Do 4dσ and 4fσ cross in BH⁵⁺?

An electron in ℝ³ has H = −½Δ − 5/r_A − 1/r_B in atomic units, with A and B fixed R apart. In ξ = (r_A+r_B)/R and η = (r_B−r_A)/R, the level 4dσ has axial angular momentum m = 0, one node in ξ and 2 nodes in η, and 4fσ has m = 0, no node in ξ and 3 nodes in η (the names are those of the united atom). Are their energies E(R) ever equal?

Bounds are rounded outwards (lower ones down, upper ones up). The column "apart by at least" and the percentage come from the printed bounds.

4dσ starts from charge 6's 4d as −9/8 − (3/56)R². 2sσ, 3pσ and 4dσ never cross, so at large R they end at −25/8 (n = 2 on A), −25/18 (n = 3 on A) and −25/32 (n = 4 on A), 4dσ with parabolic numbers n₁ = 1, n₂ = 2. There it is about −25/32 − 1/R − 6/(5R²).
4fσ starts from charge 6's 4f as −9/8 − (1/56)R². 1sσ, 2pσ, 3dσ and 4fσ never cross, so at large R they end at −25/2 (n = 1 on A), −25/8 (n = 2 on A), −25/18 (n = 3 on A) and −25/32 (n = 4 on A), 4fσ with parabolic numbers n₁ = 0, n₂ = 3. There it is about −25/32 − 1/R − 18/(5R²).
These series put 4dσ lower at small R and 4fσ lower at large R.

With E = −2p²/R², 2r_Ar_B(H−E) is the sum of X = −∂(ξ²−1)∂ + p²(ξ²−1) − 6Rξ on ξ > 1 and Y = −∂(1−η²)∂ + p²(1−η²) − 4Rη on |η| < 1. 4dσ pairs X's second eigenvalue α with Y's third β, and 4fσ the lowest with the fourth. As α + β grows with p and vanishes at the level, a level is above a trial energy exactly when its α + β > 0 there. On Laguerre and Legendre series, X and Y are diagonal plus a sum of squares. Dropping the squares beyond a cut gives exact floors under α and β, and zeroing the coefficients beyond it gives ceilings.
At R = 1.5 and p = 1.17, 4dσ has α ≤ −7.7 and β ≤ 7.6, so α + β ≤ −0.1; 4fσ has α ≥ −12.7 and β ≥ 13.0, so α + β ≥ 0.3. So 4dσ < −2(1.17/1.5)² < 4fσ.
At R = 2.5 and p = 2, 4dσ has α ≥ −9.2 and β ≥ 10.1, so α + β ≥ 0.9; 4fσ has α ≤ −15.22 and β ≤ 15.02, so α + β ≤ −0.2. So 4fσ < −2(2/2.5)² < 4dσ.
Hence they cross between 1.5 and 2.5. At 2.5, cuts at N Laguerre and L Legendre terms give:
N | L | 4fσ | 4dσ | apart by at least | time
3 | 5 | [−1.53, −1.24] | [−1.26, −1.17] | overlap | 10 ms
3 | 7 | [−1.318, −1.308] | [−1.198, −1.186] | 0.11 | 10 ms
4 | 9 | [−1.309, −1.308] | [−1.191, −1.190] | 0.117 | 10 ms

Bisecting [1.5, 2.5], with cuts that enclose each level to 1/30 of their difference before rounding:
R | 4dσ | 4fσ | lower | N, L (each the larger of the two levels')
2 | [−1.2316, −1.2315] | [−1.2294, −1.2292] | 4dσ | 4, 8
2.2 | [−1.218, −1.217] | [−1.260, −1.258] | 4fσ | 4, 8
2.1 | [−1.226, −1.224] | [−1.244, −1.243] | 4fσ | 4, 8
2.05 | [−1.2285, −1.2282] | [−1.2364, −1.2362] | 4fσ | 4, 8
2.02 | [−1.2303, −1.2302] | [−1.2321, −1.2320] | 4fσ | 4, 9
2.01 | [−1.23089, −1.23087] | [−1.23064, −1.23063] | 4dσ | 5, 9
2.015 | [−1.23058, −1.23055] | [−1.23134, −1.23132] | 4fσ | 4, 9
A crossing lies in [2.01, 2.015], a range of 0.25%. The product RE falls as R grows, by the virial theorem, so the energy there is between 2.015×(−1.2306)/2.01 ≥ −1.2337 and 2.01×(−1.2308)/2.015 ≤ −1.2277, using long cuts for 4dσ's floor at 2.015 and its ceiling at 2.01.

There, uncertified, 4dσ has kinetic energy 1.10, ⟨ξ⟩ = 1.95 and ⟨η⟩ = −0.33 in its eigenfunctions of X and Y, and 4fσ has 1.51, 2.04 and −0.18, so the slopes differ by 0.41/2.01 ≈ 0.20. Both have m = 0, yet the non-crossing rule fails, because α is a further conserved quantity: about −8.70 for 4dσ and −13.9 for 4fσ.

Since RE falls, on a stretch [x, y] the difference 4dσ − 4fσ is at least (y × 4dσ's floor at y − x × 4fσ's ceiling at x)/y:
on [4.11, 5], (4.11×1.47 − 5×1.01)/5 ≥ 0.198;
on [3.2, 4.11], (3.2×1.41 − 4.11×1.06)/4.11 ≥ 0.0378;
on [2.79, 3.2], (2.79×1.35 − 3.2×1.13)/3.2 ≥ 0.0470;
on [2.56, 2.79], (2.56×1.31 − 2.79×1.17)/2.79 ≥ 0.0320;
on [2.5, 2.56], (2.5×1.3 − 2.56×1.19)/2.56 ≥ 0.0795.
That excludes a crossing from 2.5 to 5.